Charge transfer with five strictly correlated electrons on 9 sites of a honeycomb lattice

A finite lattice model has five electrons, at most one per site. Along two unit vectors at 60°, the sites are A (1,0), B (3,0), C (1,1), D (2,1), E (4,1), F (0,2), G (2,2), H (3,2), J (1,3):

  A   B
   C D   E
  F   G H
     J

The Coulomb pair energy 100/r is rounded to w = 100, 58, 50, 38, 33, 29, 28 at squared distances r² = 1, 3, 4, 7, 9, 12, 13. For 0 ≤ x ≤ 0.7 the mean occupations are ρ = A 0.3 + x, B 0.6, C 0.4, D 0.5, E 1 − x, F 0.3 + x, G 0.5, H 1 − x, J 0.4. A plan is a mixture of configurations (lists of occupied sites) with these means, and V(x) is the least mean repulsion of any plan.

The pair energies are
   B   C   D  E   F   G   H   J
A 50 100  58 28  58  38  29  33
B     58 100 58  38  58  50  38
C        100 33 100  58  38  50
D            50  58 100  58  58
E                28  58 100  38
F                    50  33  58
G                       100 100
H                            58

Lower bounds. For a potential u on the sites, let c be the least of repulsion minus summed u over the 126 configurations. Averaging over a plan gives V(x) ≥ c + Σ u_i ρ_i(x), a line of slope u_A + u_F − u_E − u_H. Each u below is optimal at the stated x, and a configuration that attains c is in brackets.
1. At x = 0, u = (0, 73, 67, 129, 69, 29, 129, 109, 39) has c = 464 − 300 = 164 (ABEFG) and Σuρ = 401.9 − 149x, so V ≥ 565.9 − 149x.
2. At x = 0.7, u = (69, 69, 144, 131, 0, 79, 97, 34, 38) has c = 608 − 458 = 150 (ABCFG) and Σuρ = 306.6 + 114x, so V ≥ 456.6 + 114x.
3. Lines 1 and 2 cross at x ≈ 0.42, where u = (0, 41, 75, 103, 17, 10, 83, 57, 18) has c = 504 − 191 = 313 (ABCHJ) and Σuρ = 231.8 − 64x, so V ≥ 544.8 − 64x.
4. Lines 1 and 3 cross at x ≈ 0.25, where u = (0, 72, 73, 134, 50, 16, 116, 90, 26) has c = 532 − 322 = 210 (ABDHJ) and Σuρ = 352.6 − 124x, so V ≥ 562.6 − 124x.
5. Lines 2 and 3 cross at x ≈ 0.50, where u = (0, 41, 75, 103, 9, 10, 75, 49, 10) has c = 504 − 175 = 329 (ABCHJ) and Σuρ = 208.6 − 48x, so V ≥ 537.6 − 48x.
6. Lines 1 and 4 cross at x ≈ 0.13, where u = (0, 72, 73, 134, 63, 29, 129, 103, 39) has c = 464 − 293 = 171 (ABEFG) and Σuρ = 394.2 − 137x, so V ≥ 565.2 − 137x.
7. Lines 3 and 4 cross at x ≈ 0.30, where u = (0, 72, 75, 134, 48, 16, 114, 88, 24) has c = 532 − 318 = 214 (ABDHJ) and Σuρ = 347.6 − 120x, so V ≥ 561.6 − 120x.
8. Lines 1 and 6 cross at x ≈ 0.06, where u = (0, 73, 72, 134, 64, 29, 129, 104, 39) has c = 464 − 295 = 169 (ABEFG) and Σuρ = 396.4 − 139x, so V ≥ 565.4 − 139x.

Upper bounds. At both ends, and wherever the highest line changes, a plan attains it:
x = 0: 0.4 BCEGH + 0.3 ADEHJ + 0.1 BDEFH + 0.1 BEFGH + 0.1 DEFHJ costs 0.4·611 + 0.3·510 + 0.1·573 + 0.1·573 + 0.1·539 = 565.9.
Lines 1 and 8, x = 0.5/10 = 0.05: 0.4 BCEGH + 0.25 ADEHJ + 0.15 DEFHJ + 0.1 BDEFH + 0.05 ABEFG + 0.05 ABFGH costs 0.4·611 + 0.25·510 + 0.15·539 + 0.1·573 + 0.05·464 + 0.05·504 = 558.45.
Lines 8 and 6, x = 0.2/2 = 0.1: 0.3 BCEGH + 0.2 ADEHJ + 0.1 ABFGH + 0.1 ADEFH + 0.1 BCEHJ + 0.1 BDEFG + 0.1 DEFHJ costs 0.3·611 + 0.2·510 + 0.1·504 + 0.1·500 + 0.1·521 + 0.1·598 + 0.1·539 = 551.5.
Lines 6 and 4, x = 2.6/13 = 0.2: 0.2 ABFGH + 0.2 BCEHJ + 0.1 ADEFG + 0.1 ADEFH + 0.1 ADEHJ + 0.1 BCEGH + 0.1 BDEFG + 0.1 CDEHJ costs 0.2·504 + 0.2·521 + 0.1·526 + 0.1·500 + 0.1·510 + 0.1·611 + 0.1·598 + 0.1·583 = 537.8.
Lines 4 and 7, x = 1/4 = 0.25: 0.25 BCEHJ + 0.2 ABFGH + 0.2 ADEFG + 0.1 ADEFH + 0.1 CDEHJ + 0.05 ABDHJ + 0.05 BCEGH + 0.05 BDEFG costs 0.25·521 + 0.2·504 + 0.2·526 + 0.1·500 + 0.1·583 + 0.05·532 + 0.05·611 + 0.05·598 = 531.6.
Lines 7 and 3, x = 16.8/56 = 0.3: 0.2 ABFGH + 0.2 ADEFG + 0.2 BCEHJ + 0.1 ABDHJ + 0.1 ADEFH + 0.1 BCEFG + 0.1 CDEHJ costs 0.2·504 + 0.2·526 + 0.2·521 + 0.1·532 + 0.1·500 + 0.1·539 + 0.1·583 = 525.6.
Lines 3 and 5, x = 7.2/16 = 0.45: 0.25 BCEFG + 0.15 ABCHJ + 0.15 ADEFG + 0.15 ADFHJ + 0.1 ABDHJ + 0.1 ADEFH + 0.05 ABEFG + 0.05 ABFGH costs 0.25·539 + 0.15·504 + 0.15·526 + 0.15·501 + 0.1·532 + 0.1·500 + 0.05·464 + 0.05·504 = 516.
Lines 5 and 2, x = 81/162 = 0.5: 0.2 ABCHJ + 0.2 ADEFG + 0.2 ADFHJ + 0.2 BCEFG + 0.1 ABDFH + 0.1 ABEFG costs 0.2·504 + 0.2·526 + 0.2·501 + 0.2·539 + 0.1·532 + 0.1·464 = 513.6.
x = 0.7: 0.4 ABCFG + 0.2 ADEFJ + 0.2 ADFHJ + 0.1 ABDFH + 0.1 ABEFG costs 0.4·608 + 0.2·467 + 0.2·501 + 0.1·532 + 0.1·464 = 536.4.
Mixing neighbouring plans attains it in between, so V is exact throughout. Its greatest sag below its end-to-end chord is 31.23, and relative to that the largest gap was 46% with 2 lines, 9.3% with 3, 2.8% with 4 or 5, 0.60% with 6 and 0.27% with 7.

At a kink two potentials are optimal, so their difference stops a combination of counts n from fluctuating:
x | slope | in every optimal plan
0.05 | −149 → −139 | n(CD) − n(EH) = −1
0.1 | −139 → −137 | n(C) − n(BEH) = −2
0.2 | −137 → −124 | n(ABCD) = 2
0.25 | −124 → −120 | 2n(C) + n(ABDF) = 3
0.3 | −120 → −64 | 31n(AC) + 25n(FJ) = 56
0.45 | −64 → −48 | n(EGHJ) = 2
0.5 | −48 → 114 | 41n(ACF) − 6n(G) − 37n(E) − 43n(H) = 39, and also n(EH) = 1
For any bias b between −48 and 114, V(x) − bx is least at x = 0.5.